A trapped atom with Weyl spin–orbit coupling

A spin-½ particle in three continuum dimensions has H = ½p² + ½r² + 0.25σ·p − 0.2σ·L, with Pauli matrices σ and ħ = m = 1. Enclose E, the third level of total angular momentum J = 5/2.

Bounds, including intermediate ones, are rounded outwards (lower ones down, upper ones up). Relative gaps and percentages come from the printed numbers.

The oscillator states (n, ℓ) in this sector have ℓ = 2 or 3, and energy 2n + ℓ + 3/2. On them σ·L = 2 and −4. The term in σ·p joins (n, 2) to (n, 3), with the squared element 0.0625(n + 7/2), and (n, 3) to (n + 1, 2), with 0.0625(n + 1). The sector is a chain with energies aᵢ and bonds bᵢ from i to i + 1:
i | n, ℓ | aᵢ | bᵢ²
0 | 0, 2 | 3.1 | 7/32
1 | 0, 3 | 5.3 | 0.0625
2 | 1, 2 | 5.1 | 9/32
3 | 1, 3 | 7.3 | 0.125
4 | 2, 2 | 7.1 | 0.34375
5 | 2, 3 | 9.3 | 0.1875
6 | 3, 2 | 9.1 | 0.40625
7 | 3, 3 | 11.3 | 0.25

Cutting the chain gives upper bounds. For lower bounds, Cauchy–Schwarz trades each bond b of the tail for shifts −w and −b²/w of its two sites. If the tail then stays above ε, there are at most as many levels below ε as negative pivots dᵢ = aᵢ − ε − bᵢ²/dᵢ₊₁.

Keep 3 sites, with w alternating between 0.17 and 0.088 from b₂ on. Site 3 becomes 7.3 − 0.088 − (9/32)/0.17 ≥ 5.557, and site 4 becomes 7.1 − 0.17 − 0.125/0.088 ≥ 5.509. Every two sites these rise by 1.6 and 1.3. At ε = 5.500:
  d₂ = −0.4 − 0.17 ≈ −0.570
  d₁ = −0.2 + 0.0625/0.570 ≈ −0.09035
  d₀ = −2.4 + (7/32)/0.09035 ≈ 0.021
With two negative pivots, E ≥ 5.500. The plain cut at ε = 5.534 has
  d₂ = −0.434
  d₁ = −0.234 + 0.0625/0.434 ≈ −0.08999
  d₀ = −2.434 + (7/32)/0.08999 ≈ −0.0032
With three negative pivots, E ≤ 5.534.

Keep 6 sites, with w alternating between 0.054 and 0.071 from b₅ on. Site 6 becomes 9.1 − 0.071 − 0.1875/0.054 ≥ 5.5567777, and site 7 becomes 11.3 − 0.054 − 0.40625/0.071 ≥ 5.5241690. Every two sites these rise by 0.84 and 1.1. At ε = 5.5015971:
  d₅ = 3.7984029 − 0.054 ≈ 3.744403
  d₄ = 1.5984029 − 0.34375/3.744403 ≈ 1.50659921
  d₃ = 1.7984029 − 0.125/1.50659921 ≈ 1.715434584
  d₂ = −0.4015971 − (9/32)/1.715434584 ≈ −0.565549723
  d₁ = −0.2015971 + 0.0625/0.565549723 ≈ −0.091085155
  d₀ = −2.4015971 + (7/32)/0.091085155 ≈ 0.0000017
With two negative pivots, E ≥ 5.5015971. The plain cut at ε = 5.5015983 has
  d₅ = 3.7984017
  d₄ = 1.5984017 − 0.34375/3.7984 ≈ 1.507903
  d₃ = 1.7984017 − 0.125/1.507903 ≈ 1.7155051
  d₂ = −0.4015983 − (9/32)/1.7155051 ≈ −0.56554418
  d₁ = −0.2015983 + 0.0625/0.56554418 ≈ −0.091085272
  d₀ = −2.4015983 + (7/32)/0.091085272 ≈ −0.0000026
With three negative pivots, E ≤ 5.5015983.

In exact arithmetic, with gaps relative to the oscillator energy 1:
sites | first w | lower | upper | relative gap | seconds
3 | 0.17 | 5.500 | 5.534 | 0.034 | 0.03
4 | 0.086 | 5.5015 | 5.5028 | 0.0013 | 0.04
5 | 0.092 | 5.501596 | 5.501669 | 7.3e-5 | 0.04
6 | 0.054 | 5.5015971 | 5.5015983 | 1.2e-6 | 0.04
8 | 0.046 | 5.50159716903 | 5.50159716922 | 1.9e-10 | 0.04

The eigenstate's weights on sites 0 to 5 are about 0.0303, 0.7980, 0.1559, 0.0149, 8.2e-4 and 2.0e-5 (uncertified). Second-order perturbation theory from site 1 gives 5.3 + (7/32)/2.2 + 0.0625/0.2 ≈ 5.712, which is above the best upper bound by 21% of 1.

The lowest level at four values of J:
J | without σ·p | lower | upper
1/2 | 1.5 | 1.43464 | 1.43465
3/2 | 2.3 | 2.21569 | 2.21570
5/2 | 3.1 | 3.00345 | 3.00346
7/2 | 3.9 | 3.79483 | 3.79484
Of these, J = 1/2 is the lowest.